A particle in a polyomino of 18 squares

· A B C · ·
· D E F G ·
H I J K L M
N O P · · Q
· R · · · ·

A to R are unit squares. Bound the lowest eigenvalue λ of the continuum −∇² in the lettered region, with ψ = 0 on its walls. How is the kinetic energy shared between the directions?

Bounds, including the ranges in percent, are rounded outwards (lower ones down, upper ones up). Gaps and those ranges come from the printed bounds.

Enlarging the region lowers λ, so the enclosing 6×5 box gives λ ≥ π²(1/36 + 1/25) ≥ 0.6689. Rounding it into a disc of the same area 18 also lowers it (Faber–Krahn), so λ ≥ 2.4048²π/18 ≥ 1.009. Along a wall-to-wall chord of length ℓ, the kinetic energy is at least π²/ℓ² per unit probability. Summed over the axis-parallel chords through a point, 1/ℓ² is 1/36 + 1/25 = 61/900 in I; 1/36 + 1/16 = 13/144 in J; 1/25 + 1/16 = 41/400 in D; 1/16 + 1/16 = 1/8 in E; 1/36 + 1/9 = 5/36 in K; 1/25 + 1/9 = 34/225 in A and O; and no less in B, C, F, G, H, L, M, N, P, Q and R. So λ ≥ 61π²/900 ≥ 0.6689.

The inscribed 3×3 rectangle ABCDEFIJK gives λ ≤ 2π²/9 ≤ 2.194. A better trial state mixes the normalized ground states of four rectangles, each extended by zero: u₁ on ABCDEFIJK (3×3, level 2.194), u₂ on ABDEIJOP (2×4, level 3.085), u₃ on DEFGIJKL (4×2, level 3.085) and u₄ on HIJNOP (3×2, level 3.565). Where they overlap, (∫uᵢuⱼ, ∫∇uᵢ·∇uⱼ) is (0.722, 1.24) for u₁u₂ and u₁u₃; (0.113, −0.384) for u₁u₄; (0.509, 0.629) for u₂u₃; (0.486, 0.834) for u₂u₄; (0.140, −0.385) for u₃u₄. These are rounded to the safe side, and ψ = 10u₁ + 2u₂ + 4u₃ + 5u₄ has ∫ψ² ≥ 266.404 and ∫|∇ψ|² ≤ 491.969, so λ ≤ 1.847.

Hersch's method gives each shared edge its own number p, and adds p∫ψ² over that edge to the energy on one side and −p∫ψ² on the other, which changes nothing in total. Each square then separates into intervals with these Robin coefficients at their ends (∞ at walls), and λ is at least the lowest square's level. The table gives each interval's two coefficients and its ground state, with rounded constants and coordinates measured within the square, and adds up the exact levels, each rounded down.

square | x ends: ground state | y ends: ground state | level ≥
A | (∞, −0.68): sin(0.949x) | (−0.79, ∞): sin(0.777(1−y)) | 0.900 + 0.604 = 1.504
B | (0.68, 0.32): cos(0.948x − 0.62) | (−0.79, ∞): sin(0.777(1−y)) | 0.898 + 0.604 = 1.502
C | (−0.32, ∞): sin(1.34(1−x)) | (−1.09, ∞): sinh(0.524(1−y)) | 1.783 − 0.275 = 1.508
D | (∞, −0.48): sin(1.19x) | (−0.38, 0.79): sin(0.311(1−y) + 0.37) | 1.407 + 0.096 = 1.503
E | (0.48, 0.34): cos(0.874x − 0.50) | (0.1, 0.79): cos(0.859y − 0.12) | 0.763 + 0.738 = 1.501
F | (−0.34, 1.43): sin(0.663(1−x) + 0.43) | (0.23, 1.09): cos(1.03y − 0.22) | 0.439 + 1.065 = 1.504
G | (−1.43, ∞): sinh(1.19(1−x)) | (0.24, ∞): sin(1.71(1−y)) | −1.407 + 2.924 = 1.517
H | (∞, −1.5): sinh(1.29x) | (0.38, ∞): sin(1.78(1−y)) | −1.659 + 3.171 = 1.512
I | (1.5, −0.2): sin(0.829x + 0.50) | (0.51, 0.38): cos(0.908y − 0.51) | 0.687 + 0.824 = 1.511
J | (0.2, 0.73): cos(0.900x − 0.22) | (1.17, −0.1): cos(0.833y − 0.95) | 0.810 + 0.693 = 1.503
K | (−0.73, 0.89): sinh(0.682(1−x) + 1.0) | (∞, −0.23): sin(1.41y) | −0.466 + 1.985 = 1.519
L | (−0.89, 2.17): sinh(0.679(1−x) + 0.32) | (∞, −0.24): sin(1.40y) | −0.461 + 1.963 = 1.502
M | (−2.17, ∞): sinh(2.11(1−x)) | (2.91, ∞): sin(2.44(1−y)) | −4.439 + 5.969 = 1.530
N | (∞, −1.04): sinh(0.348x) | (∞, −0.38): sin(1.28y) | −0.121 + 1.645 = 1.524
O | (1.04, 0.2): cos(1.00x − 0.80) | (2.91, −0.51): sin(0.708y + 0.24) | 1.002 + 0.501 = 1.503
P | (−0.2, ∞): sin(1.43(1−x)) | (∞, −1.17): sinh(0.726y) | 2.050 − 0.528 = 1.522
Q | (∞, ∞): sin(πx) | (∞, −2.91): sinh(2.89y) | 9.869 − 8.365 = 1.504
R | (∞, ∞): sin(πx) | (∞, −2.91): sinh(2.89y) | 9.869 − 8.365 = 1.504

Hence λ ≥ 1.501, set by E. Subdividing tightens this. Each row below uses the optimal p on its grid for the lower bound, and Rayleigh–Ritz with piecewise biquadratic functions for the upper one. Graded parts grow as 1:3:5:… from both ends.

parts per side | numbers p | functions | lower | upper | gap/upper | time
1 | 24 | 49 | 1.506 | 1.655 | 9.0% | 10 ms
2 equal | 120 | 241 | 1.566 | 1.641 | 4.6% | 30 ms
4 equal | 528 | 1057 | 1.601 | 1.636 | 2.1% | 70 ms
8 equal | 2208 | 4417 | 1.618 | 1.634 | 0.98% | 0.3 s
8 graded | 2208 | 4417 | 1.6238 | 1.6319 | 0.50% | 0.3 s
16 graded | 9024 | 18049 | 1.6293 | 1.6316 | 0.14% | 1.6 s

The certificate's 1.501 closes 79% of the gap between Faber–Krahn's 1.009 and the upper bound 1.6316.

Let T be the ground state's kinetic energy along the x axis. Multiplying that term by t is the same as dividing lengths along the axis by √t, and the new level is at most 1.6316 + (t − 1)T.

t | lower | upper | hence
0.25 | 0.9385 | 0.9406 | T ≤ 0.925
0.64 | 1.3326 | 1.3357 | T ≤ 0.831
0.81 | 1.4767 | 1.4802 | T ≤ 0.816
1.21 | 1.7860 | 1.7904 | T ≥ 0.735
1.44 | 1.9516 | 1.9565 | T ≥ 0.727
4 | 3.5357 | 3.5451 | T ≥ 0.634

With 1.6293 ≤ λ ≤ 1.6316, T is 45% to 51% of λ along x (the best trial state has 47.5%).